The head of the 2 ← 0 band of ²³Na¹⁹⁷Au

For the ¹Σ⁺ state of ²³Na¹⁹⁷Au, let ρ = r/(2.574 Å) > 0 be the scaled bond length and z = 1 − 1/ρ. At rotational quantum number J, in cm⁻¹,

H_J = 0.1236(−d²/dρ² + J(J + 1)/ρ²) + V, V = 120600z² − 102000z³ + 17000z⁴ − 241000z⁵ + 2200000z⁶.

The constant B = 0.1236 belongs to the reduced mass 20.587 u. V was fitted to CCSD(T)/def2-TZVPP energies from 2.31 to 3.06 Å (rms error 0.7 cm⁻¹ about its unrounded minimum) and made to keep a single well outside that range; the rounded numbers define H_J.

Its eigenvalues are E(v, J), v = 0, 1, …. The R branch has lines R(J) = E(2, J + 1) − E(0, J). Find a J at which they stop rising and turn back, and prove it. All claims are about this model, not about experiment.

Bounds, including derived ones, are rounded outwards (lower ones down, upper ones up). Widths come from the rounded bounds, not all of which are printed.

An uncertified grid solution has rotational constants B₀ = 0.123253 and B₂ = 0.121868. With m = J + 1 the lines are then near 483.50 + 0.245121m − 0.001385m², highest at J ≈ 87.49. The centrifugal term −4Dm³, with D = 0.1236²/120600 = 1.27×10⁻⁷, moves this to 83.6, and the grid's own lines peak at J = 85. A proof needs opposite signs for

R(85) − R(84) = E(2, 86) − E(2, 85) − E(0, 85) + E(0, 84),
R(86) − R(85) = E(2, 87) − E(2, 86) − E(0, 86) + E(0, 85).

Upper bounds alone decide neither. Sharp lower bounds up to v = 2 need a rough one on v = 3. Sturm's theorem gives V ≥ 101000z² − 1 on z < 1. This Kratzer potential has the exact levels 101000·(1 − g/n²) − 1, with g = 101000/0.1236 = 817152.104 and n = v + ½ + √(g + (J + ½)²). Hence E(3, 84) ≥ 1641.4 (n = 911.405476), E(3, 85) ≥ 1661.8 (n = 911.499093), E(3, 86) ≥ 1682.4 (n = 911.593802) and E(3, 87) ≥ 1703.3 (n = 911.689602).

At J = 86, the 3 functions ρ^(979.4 + k) exp(−967ρ), k = 0, 1, 2, have Ritz values θ = 1037.054, 1274.490, 1510.361, rounded up. The residuals (H − θᵢ)φᵢ of the Ritz vectors have the Gram matrix

G ≈ [7.780, −2.072, 0.7031; −2.072, 32.71, −11.00; 0.7031, −11.00, 79.49].

The distances to 1682.4 are d = 645.3, 407.9, 172.0. Lehmann's lower bounds are the eigenvalues of the matrix form of Temple's formula,

θᵢδᵢⱼ − Gᵢⱼ/√(dᵢdⱼ) ≈ [1037.041, 0.004, −0.002; 0.004, 1274.409, 0.042; −0.002, 0.042, 1509.899],

namely E(0, 86) ≥ 1037.040, E(1, 86) ≥ 1274.409 and E(2, 86) ≥ 1509.898.

The table's first two rows take their upper bounds from ρ^979.4 to ρ^981.4, times exp(−967ρ), and each later row adds one power at either end. Widths of enclosures are relative to 2B = 0.2472, the spacing of lines near the band's origin. Bounds that are not printed are kept to 7 decimals. Lehmann's times leave out optimizing the Kratzer potential and the exponents.

lower bounds | width of E(0, 86) | width of E(2, 86) | R(85) − R(84) | R(86) − R(85) | time
Kratzer | 4660% | 18700% | [−58, 58] | [−58, 58] | 200 ms
Lehmann, 3 functions | 5.7% | 187% | [−0.49, 0.48] | [−0.49, 0.49] | 20 ms
Lehmann, 5 functions | 0.0036% | 183% | [−0.46, 0.46] | [−0.46, 0.45] | 30 ms
Lehmann, 7 functions | 0.00012% | 0.12% | [−0.00010, 0.00050] | [−0.00303, −0.00243] | 30 ms
Lehmann, 9 functions | 4.0×10⁻⁵% | 0.00020% | [0.0001982, 0.0001992] | [−0.0027307, −0.0027293] | 30 ms

Both signs are first decided with 9 functions. The last row gives

J | E(0, J) | E(2, J + 1) | R(J)
84 | [995.5210752, 995.5210753] | [1489.6076445, 1489.6076448] | [494.0865692, 494.0865696]
85 | [1016.1640338, 1016.1640339] | [1510.2508017, 1510.2508022] | [494.0867678, 494.0867684]
86 | [1037.0424387, 1037.0424388] | [1531.1264765, 1531.1264772] | [494.0840377, 494.0840385]

So the R branch of ²³Na¹⁹⁷Au turns back at J = 85, about 10.6 cm⁻¹ above the band's origin. The rigid estimate 87.49 is 2 lines too late, and the corrected one, 83.6, is 1 line too early.

Gaps and ratios use the printed bounds unless stated. Intermediate decimals and uncertified values are each rounded from full precision, but the formula for the lines and both estimates of J use the printed constants.